¹¹B in the p3/2–p1/2 shell model with a contact force

¹¹B is modelled as three protons and four neutrons outside an inert ⁴He core, in the finite basis of the orbits 0p3/2 and 0p1/2 at ε = 0 and 3 MeV. They interact only through the contact force −C b³ δ(r₁ − r₂), for oscillator orbitals of length b, with C = 120 MeV for pairs of isospin 0 and 80 MeV for isospin 1. Bound the ground-state energy E, the lowest of 62 levels.

Bounds are rounded outwards (lower ones down, upper ones up). Gaps come from the printed numbers.

Diagonal elements of the interaction V, in MeV:
p3/2–p3/2, J = 0…3: −4.23, −3.81, −0.85, −3.81
p3/2–p1/2, J = 1, 2: −6.35, −3.81 (T = 0) and 0, −1.69 (T = 1)
p1/2–p1/2, J = 0, 1: −2.12, −3.17
Between J = 0 pairs in p3/2, p1/2, V ≈ [−4.23, −2.99; −2.99, −2.12].

Average over all determinants of protons (p3/2)³, neutrons (p3/2)⁴. Pair counts times means of the unrounded V, isospin 0 then 1, are 7.5·(−3.810) + 13.5·(−1.411) for p3/2–p3/2. With Σε = 0, this centroid gives E ≤ −47.62.

H is the sum over 21 pairs of V + (ε₁ + ε₂)/6, whose lowest eigenvalues, with their (J, T), are at least −9.199 (1, 0), −6.050 (0, 1), −3.810 (3, 0) and −3.310 (2, 0). So E ≥ 21·(−9.199) ≥ −193.18. By Sasaki's bound one pair state holds at most (7 − 1)/2 = 3 pairs, so filling the multiplets gives E ≥ 9·(−9.199) + 9·(−6.050) + 3·(−3.810) ≥ −148.68.

Minimizing ⟨H⟩ over two-body density matrices that obey necessary conditions gives a lower bound. Coupled to good angular momentum, the matrix has 15 entries, with ⟨T²⟩ ≥ 3/4. D, Q and G require ⟨O†O⟩ ≥ 0 for O = aa, a†a† and a†a, and T1 and T2 require ⟨O†O + OO†⟩ ≥ 0 for a†a†a† and a†a†a, in blocks labelled by the rank and isospin of O. Where a row's optimum clearly violates a block not yet imposed, one is named.
conditions | blocks, largest size | E ≥ | gap | violated eigenvalue | time
D | 6, 3 | −150.66 | 1063% | G(1, 0): −2.9 | 10 ms
DQ | 12, 3 | −93.58 | 419% | G(1, 0): −1.3 | 20 ms
DG | 14, 4 | −62.94 | 73% | Q(0, 1): −0.0094 | 30 ms
DQG | 20, 4 | −62.93 | 73% | T2(3/2, 1/2): −0.16 | 30 ms
+T1 | 27, 5 | −59.39 | 33% | T2(3/2, 1/2): −0.024 | 40 ms
+T2 | 36, 17 | −59.22 | 31% | – | 80 ms
From above, Hartree–Fock (70 ms) gives −52.00 and diagonalization (62 states, 10 ms) gives −56.48. So −59.22 ≤ E ≤ −56.48 MeV, with the lower bound from the +T2 row, whose own certificate isn't printed. Gaps to that upper bound are shares of 8.86 MeV, the trial state's gain below the centroid.

In the trial state, the DQG certificate's squares make up its gap of 6.45 MeV (G 97%, Q 3%). Of its 8 G blocks, these matter most. Listed, from unrounded values, are the lowest eigenvalue at the DQ optimum, the MeV lost if the block is dropped, its squares' value in the trial state, and the main transitions in its leading square.
block | eigenvalue | loss | value | transitions
(1, 0) | −1.27 | 13 | 2.25 | 50% p3/2→p3/2, 24% p1/2→p1/2, 20% p1/2→p3/2
(1, 1) | −0.18 | 0.87 | 3.17 | 38% p1/2→p3/2, 35% p3/2→p3/2, 23% p3/2→p1/2
(2, 1) | −0.15 | 0.80 | 0.84 | 53% p1/2→p3/2, 36% p3/2→p3/2, 11% p3/2→p1/2

The orbits' occupations (uncertified), and the number of pairs in the fullest J = 0 isotriplet, with I the total spin:
optimum | p3/2 | p1/2 | pairs | ⟨I²⟩
DQ | 5.01 | 1.99 | 6.45 | −30.1
DQG | 5.07 | 1.93 | 1.77 | 0.0
+T1 | 5.59 | 1.41 | 1.89 | 0.3
+T2 | 5.63 | 1.37 | 1.96 | 0.4
Hartree–Fock | 5.60 | 1.40 | 1.76 | 7.3
diagonalization | 5.29 | 1.71 | 1.95 | 0.8
The +T2 optimum is still no state, as an odd number of nucleons has ⟨I²⟩ ≥ 3/4.

Neighbouring nuclei, with the same H, have these two lower bounds and upper bound:
nucleus | DQG | +T2, proton number fixed exactly | E ≤
⁹B | −41.10 | −36.67 | −34.61
¹⁰B | −53.12 | −46.97 | −45.58
¹¹B | −62.93 | −58.57 | −56.48
¹²B | −69.23 | −63.13 | −62.36
For ¹¹B itself, fixing the proton number sharpens the result to E ≥ −58.57 MeV. Removing a neutron from ¹¹B changes E by 9.51 to 12.99 MeV. E(¹⁰B) + E(¹²B) − 2E(¹¹B) is between 2.86 and 9.20, so ¹¹B lies below its neighbours' mean.